Local-energy lower bounds in the ¹S sector of charges −1, −1, +3 with masses 1, 1, 12

Particles 1, 2 and 3 have charges −1, −1, +3 and masses 1, 1, 12, and move in continuous space. The first two are identical, with spin ½. With ħ = 1,
H = p₁²/2 + p₂²/2 + p₃²/24 − 3/r₁ − 3/r₂ + 1/r₁₂,
where r₁ and r₂ are measured from particle 3 and p₃ = −p₁ − p₂.
The ¹S sector has L = 0, even parity and symmetry in the positions of 1 and 2. Its continuum starts at E∞ = −54/13, the 1s energy of the pair (1, 3), whose reduced mass is about 0.9231. Bound the bottom E₁ of its spectrum from below without knowing any higher level, with gaps relative to the binding energy B = E∞ − E₁.

Bounds and the final range are rounded outwards (lower ends down, upper ends up). Gaps come from the printed numbers.

Barta's inequality. Take φ = exp(−S), which needn't be normalizable. Writing ψ = φf gives ⟨H⟩ = ∫ |φ|² Σᵢ|∇ᵢf|²/(2mᵢ) + ⟨Hφ/φ⟩, so E₁ is at least the infimum of the local energy Hφ/φ = V + Σᵢ(ΔᵢS − |∇ᵢS|²)/(2mᵢ). The poles of the potential V cancel if S's slope in each distance is exactly that pair's reduced mass times its attraction, here (12/13) × 3 and −0.5 × 1. That gives S₀ = (36/13)r₁ + (36/13)r₂ − 0.5r₁₂ and, with θᵢ the angle at particle i,
Hφ/φ = −445/52 + (18/13) cos θ₁ + (18/13) cos θ₂ − (108/169) cos θ₃.
This is least on a straight line, since a stationary triangle would need all three cosines' coefficients to share a strict sign. With particle 1, 2 or 3 in the middle it is −6217/676, −6217/676 or −3481/676, so E₁ ≥ −6217/676. Dropping the repulsion and p₃² gives −9, which is better. From above, 154 Hylleraas terms give E₁ ≤ −6.70631, which sets the scale B ≈ 2.552.

Cubic corrections. Take S = S₀ + P/(ℓ² + r₁² + r₂²) with ℓ = 1, where the cubic P leaves those slopes unchanged wherever two particles meet. Hφ/φ is concave in P, so the best P solves a convex problem. Its terms were dropped one at a time, always the one least missed on a sample of triangles. The table admits them in the reverse order, and gives the best bound so far:
term added | E₁ ≥ | gap/B
r₁₂² | −6217/676 | 0.98
(r₁³ + r₂³) | −8.14 | 0.56
(r₁ + r₂)(r₁r₂ − r₁₂²) | −7.699 | 0.39
[r₁r₂(r₁ + r₂ − r₁₂) + r₁₂(r₁² + r₂²)/2] | −7.685 | 0.38
r₁₂³ | −7.403 | 0.27
(r₁² + r₂²) | −7.352 | 0.25
With all the terms, ℓ = 0.3 gives −7.562, ℓ = 0.5 gives −7.455 and ℓ = 3 gives −7.557.

Certificates. Clearing denominators turns Hφ/φ − E into a polynomial of degree 11, and its Bernstein coefficients are checked to be nonnegative on boxes of size and shape that cover all triangles, however large. With P's coefficients rounded, which can cost a little,
P = 0.46r₁₂² − 0.82(r₁³ + r₂³) proves E₁ ≥ −8.15;
P = 0.38r₁₂² − 0.44(r₁³ + r₂³) − 0.11(r₁ + r₂)(r₁r₂ − r₁₂²) proves E₁ ≥ −7.74;
P = 0.19(r₁² + r₂²) + 0.29r₁₂² − 0.71(r₁³ + r₂³) − 0.24r₁₂³ − 0.38(r₁ + r₂)(r₁r₂ − r₁₂²) + 0.47[r₁r₂(r₁ + r₂ − r₁₂) + r₁₂(r₁² + r₂²)/2] proves E₁ ≥ −7.385. On a few triangles, the local energy of S₀ compares as follows with that for the last P, whose three parts use the unrounded slopes:
r₁, r₂, r₁₂ | Hφ/φ for S₀ | S's three slopes | V | terms linear in S | quadratic term | Hφ/φ
0.3, 0.6, 0.3 | −9.20 | 2.76, 2.49, −0.269 | −11.67 | 12.64 | −8.19 | −7.22
0.3, 0.6, 0.6 | −7.16 | 2.76, 2.51, −0.141 | −13.33 | 13.67 | −7.31 | −6.97
0.3, 1.5, 1.2 | −9.20 | 2.82, 2.03, −0.00922 | −11.167 | 11.605 | −7.030 | −6.592
0.6, 0.9, 1.2 | −6.23 | 2.65, 2.34, −0.0169 | −7.50 | 6.89 | −6.59 | −7.20
0.9, 1.2, 1.5 | −6.62 | 2.55, 2.25, 0.0124 | −5.17 | 4.51 | −6.29 | −6.95
1.2, 1.5, 0.3 | −9.20 | 2.58, 2.30, −0.341 | −1.17 | 1.77 | −7.19 | −6.59

What holds the cubic bound down at ℓ = 1. The dual optimum (uncertified) is a distribution over the triangles where Hφ/φ is least, here with r₁ ≤ r₂. Each row merges nearby triangles and shows the heaviest:
weight | r₁, r₂, r₁₂
54% | 0.68, 0.68, 1.15
16% | ≈ 0, 0.576, 0.576 (flat)
16% | infinitely large, as 0.32 : 1.00 : 0.68 (flat)
14% | 0.173, 0.437, 0.264 (flat)
< 1% | all others

Higher degrees. Take S = S₀ + P/(ℓ² + r₁² + r₂²)ⁿ, with P of degree 2n + 1 and ℓ from a coarse scan:
n | coefficients | ℓ | E₁ ≥ | gap/B | seconds
1 | 6 | 1 | −7.352 | 0.25 | 0.3
2 | 23 | 0.8 | −6.81 | 0.041 | 1
3 | 55 | 0.5 | −6.7302 | 0.0094 | 6
4 | 106 | 0.5 | −6.71143 | 0.0020 | 20
So −6.71143 ≤ E₁ ≤ −6.70631. The binding energy lies between 2.55246 and 2.55759.